Lower bounds from spin-reflection positivity for a C₁₂H₁₂ non-Kekulé diradical with one hexagon in the Pariser–Parr–Pople model

The molecule is C₁₂H₁₂, with the SMILES [CH2]C(=C)C=Cc1cccc([CH2])c1. Its 12 carbons, numbered in that order, have one π orbital each, and the 12 bonds are 1–2–3, 4–5–…–11, 2–4, 6–12 and 10–12. The Hamiltonian is H = −t Σ hᵢⱼ + U Σ nᵢ↑nᵢ↓ + Σ Vᵢⱼ(nᵢ − 1)(nⱼ − 1), where hᵢⱼ = Σσ (c†ᵢσ cⱼσ + h.c.) hops along a bond. Here t = 2.4 eV and U = 11.13 eV. The geometry is idealized as flat, with bonds of 1.4 Å, regular rings, radial bonds from the rings and 120° angles in the chains; 1–2–4–5, 2–4–5–6 and 4–5–6–12 are trans. The last sum has each pair of atoms once. At r Å apart, Vᵢⱼ is the Mataga–Nishimoto form U/(1 + Ur/14.4) rounded to 0.01 eV, which at the shortest distances gives 5.35 eV at 1.40 Å, 3.87 eV at 2.425 Å and 3.52 eV at 2.80 Å.

E(M) is the lowest energy of this finite lattice model with 12 π electrons and Sᶻ = M, that is, with total spin at least M. We certify these energies and the spin gap.

Bounds are rounded outwards (lower ones down, upper ones up), unless marked ≈. Differences and percentages come from the printed numbers, and errors marked < are rounded up.

Atoms 1, 3, 4, 6, 8 and 10 form one sublattice, against six in the other, and we start from half the difference, M = 0. Exchange particles and holes for the down spins, with a sign on one sublattice. A state becomes a 924×924 matrix W, indexed by the occupations a of six up electrons and b of six down holes. H acts as L(W) = TW + WT + D∘W, where T is the spinless hopping, ∘ multiplies entries, and D(a, b) = ½Σᵢⱼ Vᵢⱼ(aᵢ − bᵢ)(aⱼ − bⱼ) with Vᵢᵢ = 11.13 eV. Moving one electron from atom 1 to 2 costs D = 11.13 − 5.35 = 5.78 eV. The matrix V has no eigenvalue below 4.54 eV, so the cross term −a·Vb is minus a Gram matrix.

Replacing a Hermitian W by |W| can't raise that term and changes no other, so some lowest state has W₀ ⪰ 0 (Lieb). If W ≻ 0 and L(W) ⪰ eW, then E(0) tr(W₀W) = tr(W₀L(W)) ≥ e tr(W₀W). This matrix form of Barta's bound needs only 924×924 factorizations for 853,776 amplitudes. The Hückel levels are ±5.326, ±4.462, ±3.394, ±2.740, ±1.348 and 0 (twice) eV. W = 1 has L(W) = 2T, so the lowest six give e ≈ 2×(−17.270) = −34.540 eV. The best determinant found gives −19.08207 eV and a converged Lanczos vector −21.08550 eV. Errors below are measured from the latter, as shares of the correlation energy between the two, 2.00343 eV.

The matrix exp(−βT) is a projected spin-density-wave state, and multiplying its entries by exp(−gD), a Jastrow factor, keeps it positive (β and g are in 1/eV). With tr W² = 1 and δ = 10⁻⁷ added to the diagonal, the largest e and the Rayleigh quotient bracket E(0) (a dash is below −100):

β | g = 0 | g = 0.02 | g = 0.05 | g = 0.07 | g = 0.1
0.15 | [−25.1, −15.6] | [−25.8, −14.7] | [−26.7, −13.2] | [−27.3, −12.1] | [−28.2, −10.6]
0.3 | [−76, −19.4] | [−30.2, −19.4] | [−23.2, −18.8] | [−23.8, −18.1] | [−24.8, −16.7]
0.4 | [–, −19.5] | [−64, −20.0] | [−23.0, −20.08] | [−22.7, −19.7] | [−23.7, −18.7]
0.7 | [–, −18.6] | [–, −19.6] | [−40, −20.61] | [−28.0, −20.80] | [−25.3, −20.51]
1.5 | [–, −17.7] | [–, −18.9] | [−75, −20.18] | [−58, −20.61] | [−44, −20.67]
3 | [–, −17.4] | [–, −18.7] | [–, −20.0] | [–, −20.48] | [–, −20.59]

The best lower bound here, at β = 0.4 and g = 0.07, errs by 81%, and the best upper bound, at β = 0.7 and g = 0.07, by 14%. Lanczos vectors grown from W = 1 needn't be positive, so δ is tuned for their lower bounds.

steps | least eigenvalue of W | δ | E(0) ≥ | error | E(0) ≤ | error
4 | −0.03 | 0.1 | −27.37 | 314% | −17.386 | 185%
8 | −0.007 | 0.1 | −24.00 | 145% | −20.655 | 21%
12 | −0.007 | 0.1 | −26.71 | 281% | −21.017 | 3.4%
16 | −7×10⁻⁴ | 0.01 | −24.31 | 161% | −21.0762 | 0.46%
24 | −7×10⁻⁵ | 0.001 | −21.73 | 32% | −21.08539 | 0.0055%
32 | −3×10⁻⁶ | 10⁻⁴ | −21.173 | 4.4% | −21.08550 | <0.0005%

After 105 Lanczos steps, W's eigenvalues begin 0.604, 0.604, 0.168, 0.168 and 0.156, and two of the 924 are below 10⁻⁷. With δ = 10⁻⁹ it proves −21.08551 ≤ E(0) ≤ −21.08550 eV, in 16 s. Other sectors go the same way.

M | size of W | free electrons | E(M) ≥ | E(M) ≤ | E(M) − E(M − 1)
0 | 924 | −34.540 | −21.0856 | −21.0855 | –
1 | 792 | −34.540 | −21.0509 | −21.0508 | [0.0346, 0.0348]
2 | 495 | −31.844 | −19.4897 | −19.4896 | [1.5611, 1.5613]
3 | 220 | −26.364 | −16.0979 | −16.0978 | [3.3917, 3.3919]
4 | 66 | −19.576 | −11.4722 | −11.4721 | [4.6256, 4.6258]
5 | 12 | −10.652 | −6.0988 | −6.0987 | [5.3733, 5.3735]
6 | 1 | 0.000 | 0.0000 | 0.0000 | [6.0987, 6.0988]

So the ground state is a singlet, and the lowest state of higher spin is 0.0346 to 0.0348 eV above it, against 0.000 eV for free electrons.